Weighted cluster bounds for the t–J model on the chain with third-neighbour bonds at n = 3/4

Spin-½ electrons move on an infinite one-dimensional lattice, and the operators c are projected so that no site is doubly occupied. The bonds are of two types:
  α (first neighbours): j–(j+1), with t = 1, J = 0.3
  β (third neighbours): j–(j+3), with t = 0.25, J = 0.02
Each site has four bonds.

  H = Σ_bonds [−t T_ij + J(S_i·S_j − (1/4) n_i n_j)],

with T_ij = Σ_σ (c†_iσ c_jσ + h.c.), n_i = n_i↑ + n_i↓ and S_i the spin at i. There are n = 3/4 electrons per site, and e is the ground-state energy per site. How well do clusters of 2 to 10 sites bound e from below?

Bounds are rounded outwards (lower ones down, upper ones up). Unless stated otherwise, gaps and percentages come from the printed numbers.

Single bonds. Sharing each site's terms equally among its bonds writes H − μ Σ n_i, with μ = 1, as a sum of two-site operators h.
  α, 1 per cell: h = −T_12 + 0.3 S_1·S_2 − 0.075 n_1 n_2 − 0.25(n_1 + n_2). With N = 0 to 2 electrons the lowest levels are 0, −1.25 and −0.8.
  β, 1 per cell: h = −0.25 T_12 + 0.02 S_1·S_2 − 0.005 n_1 n_2 − 0.25(n_1 + n_2). The levels are 0, −0.5 and −0.52.
A cell has ⟨Σ n_i⟩ = 0.75, so e ≥ −1.25 − 0.52 + 1 × 0.75 = −1.0200.

Upper bounds come from trial states. Uncorrelated sites, filled at random, have energy −0.045. A Fermi sea with one fixed spin direction on each site (a net spin of 0.38 per site) gives e ≤ −0.48767. Matrix-product states of bond dimension 16, 40 and 100 give e ≤ −0.54580, −0.54754 and −0.54797. A gap is the distance from a lower bound to −0.54797, relative to the energy −0.045 + 0.54797 = 0.50297 gained over the uncorrelated sites.

Anderson's clusters. Averaging a ground state over the lattice's symmetries keeps its energy and gives equivalent terms equal means. So if a cluster operator h has the same total coefficient, for each type of term, as one cell of H − μ Σ n_i, then e − 0.75μ = ⟨h⟩, which is at least the lowest level λ of h over all sectors of particle number and Sᶻ. Each bound has its own best μ, and a cluster's means refer to a mixture of the lowest states of h with the right density. The table gives the lower bound on e when each total is shared equally, and when the shares are optimized.
row | sites | shape | bonds | largest sector | equal weights | optimized | gap | seconds
(a) | 0 1 3 | path | 1α 1β | 6 | −0.86536 | −0.78132 | 46% | <0.1
(b) | 0 1 2 3 | 4-ring | 3α 1β | 12 | −0.64938 | −0.62849 | 16% | <0.1
(c) | 0 1 2 4 | star | 2α 1β | 12 | −0.82712 | −0.72291 | 35% | <0.1
(d) | 0 1 2 3 4 | three 4-rings | 4α 2β | 30 | −0.60544 | −0.58149 | 6.7% | 0.1
(e) | 0 2 3 4 6 | star | 2α 2β | 30 | −0.81747 | −0.69034 | 28% | 0.1
(f) | 0 1 2 3 4 5 | five 4-rings | 5α 3β | 90 | −0.59849 | −0.56680 | 3.7% | 0.2
(g) | 0 1 2 3 4 6 | three 4-rings, one dangling site | 4α 3β | 90 | −0.66142 | −0.58111 | 6.6% | 0.4
(h) | 0 1 2 3 4 5 6 | seven 4-rings | 6α 4β | 210 | −0.58832 | −0.56089 | 2.6% | 0.5
(i) | 0 2 3 4 5 6 8 | three 4-rings, two dangling sites | 4α 4β | 210 | −0.71259 | −0.58047 | 6.5% | 0.6
(j) | 0 1 2 3 4 5 6 7 | nine 4-rings | 7α 5β | 560 | −0.58803 | −0.55890 | 2.2% | 1
(k) | 0 1 2 3 4 5 6 7 8 | eleven 4-rings | 8α 6β | 1680 | −0.57872 | −0.55609 | 1.6% | 2
(l) | 0 1 2 3 4 5 6 7 8 9 | 13 4-rings | 9α 7β | 4200 | −0.57500 | −0.55446 | 1.3% | 10
With equal weights (e), (g) and (i) each lose to some smaller cluster. Optimized, (f) with 6 sites beats every equal-weight row.

Number the sites as listed, from 1. Row (a) has bonds α 12, β 13. Its optimized weights, at μ = 1.9, round to
  h = −T_12 − 0.25 T_13 + 0.3 S_1·S_2 + 0.02 S_1·S_3 − 0.075 n_1 n_2 − 0.005 n_1 n_3 − 0.94 n_1 − 0.71 n_2 − 0.25 n_3.
With 0, 1, 2, … electrons the lowest levels are about 0.00, −1.85, −2.207, −2.205. The proved minimum gives e ≥ −2.20673 + 1.9 × 0.75 = −0.78173. A separate certificate, not shown, has less rounded coefficients, and its own minimum over all particle numbers gives −0.78132.

Row (d) has bonds α 12 23 34 45, β 14 25. Its optimized weights, at μ = 1.12, round to
  h = −0.38(T_12 + T_45)/2 − 0.62(T_23 + T_34)/2 − 0.25(T_14 + T_25)/2 + 0.09(S_1·S_2 + S_4·S_5)/2 + 0.21(S_2·S_3 + S_3·S_4)/2 + 0.02(S_1·S_4 + S_2·S_5)/2 − 0.16(n_1 n_2 + n_4 n_5)/2 + 0.085(n_2 n_3 + n_3 n_4)/2 − 0.005(n_1 n_4 + n_2 n_5)/2 − 0.06(n_1 + n_5)/2 − 0.61(n_2 + n_4)/2 − 0.45 n_3.
The levels are about 0.00, −0.87, −1.37, −1.421, −1.422, −1.35. The proved minimum gives e ≥ −1.42244 + 1.12 × 0.75 = −0.58244. A separate certificate with less rounded coefficients gives −0.58149.

Row (f) has bonds α 12 23 34 45 56, β 14 25 36. Its optimized weights, at μ = 1.227, round to
  h = −0.251(T_12 + T_56)/2 − 0.488(T_23 + T_45)/2 − 0.261 T_34 − 0.131(T_14 + T_36)/2 − 0.119 T_25 + 0.034(S_1·S_2 + S_5·S_6)/2 + 0.153(S_2·S_3 + S_4·S_5)/2 + 0.113 S_3·S_4 + 0.023(S_1·S_4 + S_3·S_6)/2 − 0.003 S_2·S_5 − 0.19(n_1 n_2 + n_5 n_6)/2 − 0.072(n_2 n_3 + n_4 n_5)/2 + 0.187 n_3 n_4 + 0.014(n_1 n_4 + n_3 n_6)/2 − 0.019 n_2 n_5 + 0.005(n_1 + n_6)/2 − 0.249(n_2 + n_5)/2 − 0.983(n_3 + n_4)/2.
The levels are about 0.00, −0.86, −1.33, −1.444, −1.487, −1.487, −1.452. The proved minimum gives e ≥ −1.48709 + 1.227 × 0.75 = −0.56684. A separate certificate with less rounded coefficients gives −0.56680.

Row (h) has bonds α 12 23 34 45 56 67, β 14 25 36 47. In its certificate, at μ = 1.237, h is the sum over rows of the coefficient times the average of the operators.
operators | equal share | mean at equal shares (uncertified) | optimized coefficient, rounded
T_ij on α bonds, total −1:
  T_12, T_67 | 1/3 | 0.36 | −0.19
  T_23, T_56 | 1/3 | 0.55 | −0.341
  T_34, T_45 | 1/3 | 0.50 | −0.469
T_ij on β bonds, total −0.25:
  T_14, T_47 | 1/2 | 0.06 | −0.084
  T_25, T_36 | 1/2 | 0.07 | −0.166
S_i·S_j on α bonds, total 0.3:
  S_1·S_2, S_6·S_7 | 1/3 | −0.38 | 0.028
  S_2·S_3, S_5·S_6 | 1/3 | −0.10 | 0.102
  S_3·S_4, S_4·S_5 | 1/3 | −0.16 | 0.17
n_i n_j on α bonds, total −0.075:
  n_1 n_2, n_6 n_7 | 1/3 | 0.59 | −0.204
  n_2 n_3, n_5 n_6 | 1/3 | 0.41 | −0.023
  n_3 n_4, n_4 n_5 | 1/3 | 0.42 | 0.152
S_i·S_j on β bonds, total 0.02:
  S_1·S_4, S_4·S_7 | 1/2 | 0.09 | 0.012
  S_2·S_5, S_3·S_6 | 1/2 | 0.02 | 0.008
n_i n_j on β bonds, total −0.005:
  n_1 n_4, n_4 n_7 | 1/2 | 0.60 | −0.049
  n_2 n_5, n_3 n_6 | 1/2 | 0.49 | 0.044
n_i, total −1.237:
  n_1, n_7 | 2/7 | 0.87 | 0.102
  n_2, n_6 | 2/7 | 0.72 | −0.194
  n_3, n_5 | 2/7 | 0.68 | −0.714
  n_4 | 1/7 | 0.71 | −0.431
The levels are about 0.00, −0.78, −1.26, −1.40, −1.477, −1.489, −1.489, −1.458. The proved minimum gives e ≥ −1.48866 + 1.237 × 0.75 = −0.56091. A separate certificate with less rounded coefficients gives −0.56089. Equal weights let ⟨S_2·S_3⟩ exceed ⟨S_1·S_2⟩ by 0.28, and the optimum brings both to about −0.22.

Reweighting (h) gains 0.02743, or 68% of its gap at equal weights. By the unrounded bounds of separate runs, reweighting only n_i gives 46% of that gain, only n_i n_j gives 38%, only S_i·S_j gives 33% and only T_ij gives 27%. Reweighting all but n_i gives 79%, all but n_i n_j gives 98%, all but S_i·S_j gives 68% and all but T_ij gives 88%.

The gap 0.01292 of (h) splits among the terms of H by the difference of their uncertified means:
term | coefficient per site | mean in the bound | in the best trial state | part of the gap
T_ij on α bonds | −1 | 0.4520 | 0.4436 | 0.0084
T_ij on β bonds | −0.25 | 0.0152 | −0.0190 | 0.0086
S_i·S_j on α bonds | 0.3 | −0.2154 | −0.2274 | −0.0036
n_i n_j on α bonds | −0.075 | 0.5111 | 0.5135 | −0.0002
S_i·S_j on β bonds | 0.02 | 0.0322 | 0.0180 | −0.0003
n_i n_j on β bonds | −0.005 | 0.5530 | 0.5557 | −0.00001

Result: −0.55446 ≤ e ≤ −0.54797, a gap of 1.3%. The lower bound comes from row (l), by a separate certificate that is not shown. The best mean-field energy found, −0.48767, is too high by 0.06030 to 0.06679.